Local energies for atoms coupled to cavities on a graph of seven sites and nine bonds

The bonds ⟨ij⟩ are 1–2, 1–3, 1–4, 1–5, 2–6, 3–6, 4–6, 5–6, 6–7. N bosonic excitations hop by −Σ t(bᵢ†bⱼ + bⱼ†bᵢ). On site 7 a two-level atom holds at most one, at energy δ, and elsewhere a cavity holds any number, at energy 0. Enclose the lowest eigenvalue E₀ for
  (a) N = 2; t = 1; δ = −3
  (b) N = 2; t = 3 on 6–7 and 1 elsewhere; δ = 0
  (c) N = 2; t = 1; δ = −8

Bounds are rounded outwards (lower ones down, upper ones up). Percentages come from the rounded numbers as printed.

(a) Use the symmetric wavefunction ψ of the N positions, labelled by the sites' occupations. A hop from a site with n bosons then carries a factor n. No off-diagonal element is positive, so by Perron–Frobenius some ground state is nonnegative and has every symmetry. Up to the site permutations (2 3 4 5) and (2 3), the amplitudes (with their weights) are ψ₁ on 2000000 (1), ψ₂ on 1100000 (8), ψ₃ on 1000010 (2), ψ₄ on 1000001 (2), ψ₅ on 0200000 (4), ψ₆ on 0110000 (12), ψ₇ on 0100010 (8), ψ₈ on 0100001 (8), ψ₉ on 0000020 (1), ψ₁₀ on 0000011 (2). The weight w counts the configurations that share an amplitude, times N!/Π nᵢ!. H is symmetric for the squared norm Σ wψ², and ⟨H⟩ = Σ wψ(Hψ)/Σ wψ². On the amplitudes, H acts as
  (Hψ)₁ = −8ψ₂
  (Hψ)₂ = −ψ₁ − ψ₃ − ψ₅ − 3ψ₆
  (Hψ)₃ = −4ψ₂ − ψ₄ − 4ψ₇
  (Hψ)₄ = −ψ₃ − 3ψ₄ − 4ψ₈
  (Hψ)₅ = −2ψ₂ − 2ψ₇
  (Hψ)₆ = −2ψ₂ − 2ψ₇
  (Hψ)₇ = −ψ₃ − ψ₅ − 3ψ₆ − ψ₈ − ψ₉
  (Hψ)₈ = −ψ₄ − ψ₇ − 3ψ₈ − ψ₁₀
  (Hψ)₉ = −8ψ₇ − 2ψ₁₀
  (Hψ)₁₀ = −4ψ₈ − ψ₉ − 3ψ₁₀
The row sums are −8, −6, −9, −8, −4, −4, −7, −6, −10, −8, so E₀ ≥ −10 (Gershgorin).

For any positive ψ, the lowest level is a weighted average of the entry-by-entry ratios Hψ/ψ, as the overlap of ψ with that nonnegative ground state shows. So the least ratio is a lower bound (Barta), while ⟨H⟩ is an upper bound. ψ = (4, 3, 4, 4, 2, 2, 3, 3, 5, 5) gives Hψ = (−24, −16, −28, −28, −12, −12, −20, −21, −34, −32), with ratios of about −6, −5.33, −7, −7, −6, −6, −6.67, −7, −6.8, −6.4. The least gives E₀ ≥ −7, and ⟨H⟩ = (−96 − 384 − 224 − 224 − 96 − 288 − 480 − 504 − 170 − 320)/(16 + 72 + 32 + 32 + 16 + 48 + 72 + 72 + 25 + 50) = −2786/435 ≤ −6.4045.

ψ = (5, 4, 8, 11, 3, 3, 6, 8, 11, 12) gives Hψ = (−32, −25, −51, −73, −20, −20, −39, −53, −72, −79), with ratios of about −6.4, −6.25, −6.375, −6.64, −6.67, −6.67, −6.5, −6.625, −6.55, −6.58. The least gives E₀ ≥ −20/3 ≥ −6.6667, and ⟨H⟩ = (−160 − 800 − 816 − 1606 − 240 − 720 − 1872 − 3392 − 792 − 1896)/(25 + 128 + 128 + 242 + 36 + 108 + 288 + 512 + 121 + 288) = −6147/938 ≤ −6.5533.

Hence −6.6667 ≤ E₀ ≤ −6.5533, a gap of 3.2% of the trial energy's depth below the best unsymmetrized configuration (at −3). Numerically (uncertified) E₀ ≈ −6.5583, so the lower bound has 96% of the slack.

(b) Now
  (Hψ)₁ = −8ψ₂
  (Hψ)₂ = −ψ₁ − ψ₃ − ψ₅ − 3ψ₆
  (Hψ)₃ = −4ψ₂ − 3ψ₄ − 4ψ₇
  (Hψ)₄ = −3ψ₃ − 4ψ₈
  (Hψ)₅ = −2ψ₂ − 2ψ₇
  (Hψ)₆ = −2ψ₂ − 2ψ₇
  (Hψ)₇ = −ψ₃ − ψ₅ − 3ψ₆ − 3ψ₈ − ψ₉
  (Hψ)₈ = −ψ₄ − 3ψ₇ − ψ₁₀
  (Hψ)₉ = −8ψ₇ − 6ψ₁₀
  (Hψ)₁₀ = −4ψ₈ − 3ψ₉
The row sums are −8, −6, −11, −7, −4, −4, −9, −5, −14, −7, so E₀ ≥ −14.

ψ = (2, 2, 4, 3, 2, 2, 3, 2, 6, 4) gives Hψ = (−16, −14, −29, −20, −10, −10, −24, −16, −48, −26), with ratios of about −8, −7, −7.25, −6.67, −5, −5, −8, −8, −8, −6.5. The least gives E₀ ≥ −8, and ⟨H⟩ = (−32 − 224 − 232 − 120 − 80 − 240 − 576 − 256 − 288 − 208)/(4 + 32 + 32 + 18 + 16 + 48 + 72 + 32 + 36 + 32) = −1128/161 ≤ −7.0062.

ψ = (5, 4, 9, 7, 3, 3, 7, 5, 15, 9) gives Hψ = (−32, −26, −65, −47, −22, −22, −51, −37, −110, −65), with ratios of about −6.4, −6.5, −7.22, −6.71, −7.33, −7.33, −7.29, −7.4, −7.33, −7.22. The least gives E₀ ≥ −37/5 = −7.4, and ⟨H⟩ = (−160 − 832 − 1170 − 658 − 264 − 792 − 2856 − 1480 − 1650 − 1170)/(25 + 128 + 162 + 98 + 36 + 108 + 392 + 200 + 225 + 162) = −1379/192 ≤ −7.1822.

Hence −7.4 ≤ E₀ ≤ −7.1822, a gap of 3.0% of the trial energy's depth below the best unsymmetrized configuration (at 0). Numerically E₀ ≈ −7.2007, so the lower bound has 92% of the slack.

(c) Now
  (Hψ)₁ = −8ψ₂
  (Hψ)₂ = −ψ₁ − ψ₃ − ψ₅ − 3ψ₆
  (Hψ)₃ = −4ψ₂ − ψ₄ − 4ψ₇
  (Hψ)₄ = −ψ₃ − 8ψ₄ − 4ψ₈
  (Hψ)₅ = −2ψ₂ − 2ψ₇
  (Hψ)₆ = −2ψ₂ − 2ψ₇
  (Hψ)₇ = −ψ₃ − ψ₅ − 3ψ₆ − ψ₈ − ψ₉
  (Hψ)₈ = −ψ₄ − ψ₇ − 8ψ₈ − ψ₁₀
  (Hψ)₉ = −8ψ₇ − 2ψ₁₀
  (Hψ)₁₀ = −4ψ₈ − ψ₉ − 8ψ₁₀
The row sums are −8, −6, −9, −13, −4, −4, −7, −11, −10, −13, so E₀ ≥ −13.

ψ = (1, 1, 1, 3, 1, 1, 1, 2, 2, 3) gives Hψ = (−8, −6, −11, −33, −4, −4, −9, −23, −14, −34), with ratios of about −8, −6, −11, −11, −4, −4, −9, −11.5, −7, −11.33. The least gives E₀ ≥ −23/2 = −11.5, and ⟨H⟩ = (−8 − 48 − 22 − 198 − 16 − 48 − 72 − 368 − 28 − 204)/(1 + 8 + 2 + 18 + 4 + 12 + 8 + 32 + 4 + 18) = −1012/107 ≤ −9.4579.

ψ = (1, 1, 3, 14, 1, 1, 2, 10, 5, 15) gives Hψ = (−8, −8, −26, −155, −6, −6, −22, −111, −46, −165), with ratios of about −8, −8, −8.67, −11.07, −6, −6, −11, −11.1, −9.2, −11. The least gives E₀ ≥ −111/10 = −11.1, and ⟨H⟩ = (−8 − 64 − 156 − 4340 − 24 − 72 − 352 − 8880 − 230 − 4950)/(1 + 8 + 18 + 392 + 4 + 12 + 32 + 800 + 25 + 450) = −9538/871 ≤ −10.9506.

Hence −11.1 ≤ E₀ ≤ −10.9506, a gap of 5.1% of the trial energy's depth below the best unsymmetrized configuration (at −8). Numerically E₀ ≈ −11.0065, so the lower bound has 63% of the slack.